The third gap of the optical superlattice −2 cos 2x + 2 cos 4x + 4 cos 6x

An atom on the infinite line has H = −d²/dx² + V with V = −2 cos 2x + 2 cos 4x + 4 cos 6x, of period π, in recoil units. Bound the gap between bands 3 and 4.

Bounds are rounded outwards (lower ones down, upper ones up). Percentages, and bounds on the gap for this V, come from the printed numbers.

V is even, so by Floquet theory gap n lies between the levels aₙ and bₙ that grow out of cos nx and sin nx. Here they are a₃ and b₃, of antiperiod π. Subdividing the period proves V ≥ v = −6.04, against −8 from the amplitudes alone.

a₃ is the second level among cos x, cos 3x, cos 5x, …, where
V cos x = −cos x + 3 cos 5x + 2 cos 7x
V cos 3x = 2 cos 3x − cos 5x + cos 7x + 2 cos 9x
V cos 5x = 3 cos x − cos 3x − cos 7x + cos 9x + 2 cos 11x
Twice the mean of f(H − E)g, for f and g up to cos 5x, is the matrix

  [−E, 0, 3]
  [0, 11 − E, −1]
  [3, −1, 25 − E]

At E = 10.94 its pivots in Gaussian elimination (exact in sign) are −10.9, 0.0600 and −1.78. As two are negative, min–max gives a₃ < 10.94. On the omitted waves H − E ≥ q² + v − E, where q ≥ 7 is the wave number. So the Schur complement is at least the matrix minus Σ uuᵀ/(q² + v − E), with u each wave's column of couplings. For the lower bound take E = 10.83:

omitted | u | denominator
cos 7x | (2, 1, −1) | 49 − 6.04 − 10.83 = 32.13
cos 9x | (0, 2, 1) | 81 − 6.04 − 10.83 = 64.13
cos 11x | (0, 0, 2) | 121 − 6.04 − 10.83 = 104.13

The entries that change are
(1, 1): −10.83 − 4/32.13 ≈ −10.9545
(1, 2): 0 − 2/32.13 ≈ −0.0622
(1, 3): 3 + 2/32.13 ≈ 3.0622
(2, 2): 0.17 − 1/32.13 − 4/64.13 ≈ 0.0765
(2, 3): −1 + 1/32.13 − 2/64.13 ≈ −1.0001
(3, 3): 14.17 − 1/32.13 − 1/64.13 − 4/104.13 ≈ 14.0849

The pivots become −11.0, 0.0769 and 1.47. As only one is negative, a₃ ≥ 10.83.

b₃ is the second level among sin x, sin 3x, sin 5x, …, where
V sin x = sin x − 2 sin 3x − sin 5x + 2 sin 7x
V sin 3x = −2 sin x − 2 sin 3x − sin 5x + sin 7x + 2 sin 9x
V sin 5x = −sin x − sin 3x − sin 7x + sin 9x + 2 sin 11x
Up to sin 5x the matrix is

  [2 − E, −2, −1]
  [−2, 7 − E, −1]
  [−1, −1, 25 − E]

At E = 7.69 its pivots are −5.69, 0.0130 and −14.9. As two are negative, b₃ < 7.69. For the lower bound take E = 7.62:

omitted | u | denominator
sin 7x | (2, 1, −1) | 49 − 6.04 − 7.62 = 35.34
sin 9x | (0, 2, 1) | 81 − 6.04 − 7.62 = 67.34
sin 11x | (0, 0, 2) | 121 − 6.04 − 7.62 = 107.34

The entries that change are
(1, 1): −5.62 − 4/35.34 ≈ −5.7332
(1, 2): −2 − 2/35.34 ≈ −2.0566
(1, 3): −1 + 2/35.34 ≈ −0.9434
(2, 2): −0.62 − 1/35.34 − 4/67.34 ≈ −0.7077
(2, 3): −1 + 1/35.34 − 2/67.34 ≈ −1.0014
(3, 3): 17.38 − 1/35.34 − 1/67.34 − 4/107.34 ≈ 17.2996

The pivots become −5.73, 0.0300 and 2.82. As only one is negative, b₃ ≥ 7.62.

So 3.14 ≤ a₃ − b₃ ≤ 3.32. With other numbers of waves in each sector:

waves | b₃ | a₃ | uncertainty/gap | time
2 | [7.615, 7.702] | [10.79, 11.01] | 9.5% | 2 ms
3 | [7.624, 7.681] | [10.837, 10.933] | 4.8% | 3 ms
4 | [7.624, 7.679] | [10.840, 10.909] | 3.9% | 2 ms
5 | [7.62860, 7.62871] | [10.84615, 10.84641] | 0.011% | 2 ms
6 | [7.628606, 7.628629] | [10.846163, 10.846224] | 0.0026% | 2 ms
7 | [7.628606, 7.628621] | [10.846165, 10.846184] | 0.0011% | 2 ms

The gap therefore lies in [3.217544, 3.217578].

Perturbatively, a₃ − b₃ is about twice the amplitude for scattering from wave number −3 to 3. Keeping only forward steps:
−3 → −1 → 1 → 3: (−1)×(−1)×(−1)/(8×8) ≈ −0.0156
−3 → −1 → 3: (−1)×1/8 ≈ −0.125
−3 → 1 → 3: 1×(−1)/8 ≈ −0.125
−3 → 3: 2
Twice their sum is about 3.47, which is 1.08 times the true value.

Changing one amplitude:

amplitude of cos 6x | a₃ − b₃
−4 | [−4.29, −4.28]
0 | [−0.500, −0.499]
2 | [1.36, 1.37]
4 | [3.21, 3.22]
8 | [6.84, 6.85]
12 | [10.3, 10.4]

The change of sign proves that gap 3 closes for some amplitude between 0 and 2.